A correlation in the Ising ferromagnet on a two-dimensional net with coordination 2 and 4

The infinite net has sites A, B and C in each cell (x,y). The bonds are A–A(0,1), A–B, A–C(−1,0), B–C, C–C(0,1) and their translates, where a bare letter means cell 0. Each site has a spin + or −, and δᵢⱼ is 1 for equal spins and 0 otherwise. The Boltzmann weight has a factor (3/2)^δᵢⱼ for each bond. Up to a shift of the energy's zero, that is H = −ΣJσᵢσⱼ with βJ = 0.203. Bound ⟨δᵢⱼ⟩ on sites C and C(0,1), averaged over the lattice's symmetries, in any periodic Gibbs state.

Bounds are rounded outwards (lower ones down, upper ones up), and the gaps between them come from the printed numbers.

Averaging over lattice symmetries and reversing all spins keeps a state Gibbs. In a Gibbs state any finite set of free sites has Boltzmann probabilities given its boundary (the Dobrushin–Lanford–Ruelle equations), but the boundary's distribution is unknown. So any quantity's average lies between its least and greatest conditional mean, and terms that average to zero by symmetry may be added to it first. The tables give these conditional means, with one boundary state for each distinct row of means, and in each ⟨X⟩ is the wanted average.

Let site 0 = A be free, with the boundary 1 = A(0,1), 2 = A(0,−1), 3 = B, 4 = C(−1,0). Take X = (δ₀₁ + δ₀₂)/2.
boundary | odds +:− | X
++++ | 81:16 | 81/97
+++− | 9:4 | 9/13
++−− | 1:1 | 1/2
X is least at ++−−, so ⟨X⟩ ≥ 1/2. X is greatest at ++++, so ⟨X⟩ ≤ 81/97.

Let sites 0 = A and 1 = A(0,1) be free, with the boundary 2 = A(0,−1), 3 = B, 4 = C(−1,0), 5 = A(0,2), 6 = B(0,1), 7 = C(−1,1). Take X = δ₀₁, Y = (δ₀₂ + δ₁₅)/2 and V = (δ₀₂ + δ₁₅ + δ₄₇)/3. By symmetry ⟨X⟩ = ⟨Y⟩ and ⟨X⟩ = ⟨V⟩.
boundary | odds ++:+−:−+:−− | X | Y | V | X − (7/20)(X − Y) + (2/15)(X − V) | X + (2/7)(X − Y) + (1/7)(X − V)
++++++ | 729:144:144:64 | 0.7336 | 0.8076 | 0.8717 | 0.741 | 0.693
+++++− | 81:36:16:16 | 97/149 | 107/149 | 214/447 | 0.697 | 0.656
++++−+ | 81:36:16:16 | 97/149 | 107/149 | 121/149 | 0.653 | 0.609
++++−− | 81:81:16:36 | 117/214 | 259/428 | 259/642 | 0.586 | 0.551
+++−++ | 81:36:16:16 | 97/149 | 169/298 | 106/149 | 0.614 | 0.666
+++−+− | 81:81:16:36 | 117/214 | 279/428 | 93/214 | 0.598 | 0.533
+++−−+ | 81:81:16:36 | 117/214 | 279/428 | 493/642 | 0.554 | 0.485
+++−−− | 324:729:64:324 | 0.450 | 0.731 | 0.487 | 0.543 | 0.364
++−++− | 9:4:4:4 | 13/21 | 13/21 | 47/63 | 0.602 | 0.601
++−+−+ | 9:4:4:4 | 13/21 | 13/21 | 26/63 | 0.647 | 0.649
++−+−− | 9:9:4:9 | 18/31 | 1/2 | 2/3 | 0.541 | 0.591
++−−++ | 9:4:4:4 | 13/21 | 1/2 | 1/3 | 0.615 | 34/49
++−−+− | 9:9:4:9 | 18/31 | 18/31 | 67/93 | 0.562 | 0.561
++−−−+ | 9:9:4:9 | 18/31 | 18/31 | 12/31 | 0.606 | 0.608
+−++−− | 9:9:4:9 | 18/31 | 1/2 | 1/3 | 0.585 | 0.639
+−+−++ | 9:4:4:4 | 13/21 | 1/2 | 2/3 | 0.571 | 0.646
+−−+−− | 4:4:4:9 | 13/21 | 8/21 | 37/63 | 2041/3780 | 0.692
+−−−++ | 9:4:9:9 | 18/31 | 13/31 | 26/93 | 0.564 | 0.670
X − (7/20)(X − Y) + (2/15)(X − V) is least at +−−+−−, so ⟨X⟩ ≥ 2041/3780. X + (2/7)(X − Y) + (1/7)(X − V) is greatest at ++−−++, so ⟨X⟩ ≤ 34/49.

Let sites 0 = A, 1 = B and 2 = A(0,1) be free, with the boundary 3 = A(0,−1), 4 = C(−1,0), 5 = C, 6 = A(0,2), 7 = B(0,1), 8 = C(−1,1). Take X = δ₀₂, Y = δ₀₈, V = δ₃₄ and W = δ₂₆. By symmetry ⟨Y⟩ = ⟨V⟩ and ⟨X⟩ = ⟨W⟩.
boundary | X | Y | V | W | X − (1/49)(Y − V) − (1/5)(X − W) | X + (1/17)(Y − V) + (3/17)(X − W)
++++++ | 0.704234 | 97/129 | 1 | 447/559 | 0.728 | 0.67281
+++++− | 149/233 | 64/233 | 1 | 149/233 | 0.654 | 0.597
++++−+ | 149/233 | 169/233 | 1 | 149/233 | 0.645 | 0.623
++++−− | 189/338 | 4/13 | 1 | 149/338 | 0.550 | 0.539
+++−++ | 149/233 | 169/233 | 1 | 84/233 | 0.589 | 0.6726
+++−+− | 189/338 | 4/13 | 1 | 189/338 | 0.573 | 0.518
+++−−+ | 189/338 | 9/13 | 1 | 189/338 | 0.565 | 0.541
+++−−− | 0.4859 | 0.3378 | 1 | 0.7405 | 0.550 | 0.402
++−+++ | 119/173 | 0.72089 | 1 | 0.79521 | 0.715 | 0.652
++−++− | 107/169 | 4/13 | 1 | 107/169 | 0.647 | 0.592
++−+−+ | 107/169 | 9/13 | 1 | 107/169 | 0.639 | 0.615
++−+−− | 279/493 | 169/493 | 1 | 214/493 | 0.553 | 0.551
++−−++ | 107/169 | 9/13 | 1 | 62/169 | 0.586 | 0.662
++−−+− | 279/493 | 169/493 | 1 | 279/493 | 0.579 | 0.527
++−−−+ | 279/493 | 324/493 | 1 | 279/493 | 0.573 | 0.546
++−−−− | 243/481 | 97/259 | 1 | 0.746 | 0.566 | 0.426
+−++++ | 0.610 | 97/169 | 0 | 0.774 | 0.631 | 0.615
+−+++− | 189/313 | 144/313 | 0 | 189/313 | 0.594 | 0.631
+−++−+ | 189/313 | 169/313 | 0 | 189/313 | 0.593 | 0.636
+−++−− | 31/52 | 1/2 | 0 | 21/52 | 1395/2548 | 0.660
+−+−++ | 189/313 | 169/313 | 0 | 124/313 | 0.551 | 0.672
+−+−+− | 31/52 | 1/2 | 0 | 31/52 | 0.586 | 0.626
+−+−−− | 214/363 | 194/363 | 0 | 93/121 | 0.614 | 0.589
X − (1/49)(Y − V) − (1/5)(X − W) is least at +−++−−, so ⟨X⟩ ≥ 1395/2548. X + (1/17)(Y − V) + (3/17)(X − W) is greatest at ++++++, so ⟨X⟩ ≤ 0.6729.

Using every such identity gives a linear program for the boundary states' probabilities. Each row below adds one set of free sites, which replaces any that it contains. Gaps are relative to |⟨δᵢⱼ⟩ − 1/2|, the distance from random states, which is 0.105 at the last row's midpoint.
region added | unknowns | ⟨δᵢⱼ⟩ ≥ | ⟨δᵢⱼ⟩ ≤ | gap | time
each single site | 8 | 0.500 | 0.797 | 283% | 0.01 s
A, B | 6 | 0.500 | 0.786 | 272% | <0.01 s
A, A(0,1) | 26 | 0.557 | 0.661 | 99.0% | 0.02 s
C(−1,0), A | 40 | 0.559 | 0.661 | 97% | 0.03 s
A, B, A(0,1) | 46 | 0.562 | 0.653 | 87% | 0.03 s
A, B, C | 60 | 0.567 | 0.646 | 75% | 0.04 s
A, B, A(0,1), B(0,1) | 48 | 0.567 | 0.646 | 75% | 0.03 s
B(−1,0), C(−1,0), A, B, A(0,1) | 98 | 0.582 | 0.628 | 44% | 0.09 s
B(−1,0), C(−1,0), A, B, A(0,1), B(0,1) | 78 | 0.582 | 0.627 | 43% | 0.09 s
A, B, B(−1,1), C(−1,1), A(0,1), A(0,2), B(0,2) | 150 | 0.592 | 0.617 | 24% | 0.3 s

In row 9, the range is [0.549, 0.662] from one region and its own symmetries alone, the same with identities between single sites and [0.582, 0.627] with those between pairs. With the weight (3/2)^(δᵢⱼ) changed to w^(δᵢⱼ), row 9 gives [0.531, 0.536] at w = 8/7, [0.549, 0.563] at w = 5/4, [0.619, 0.760] at w = 2 and [0.646, 0.936] at w = 3.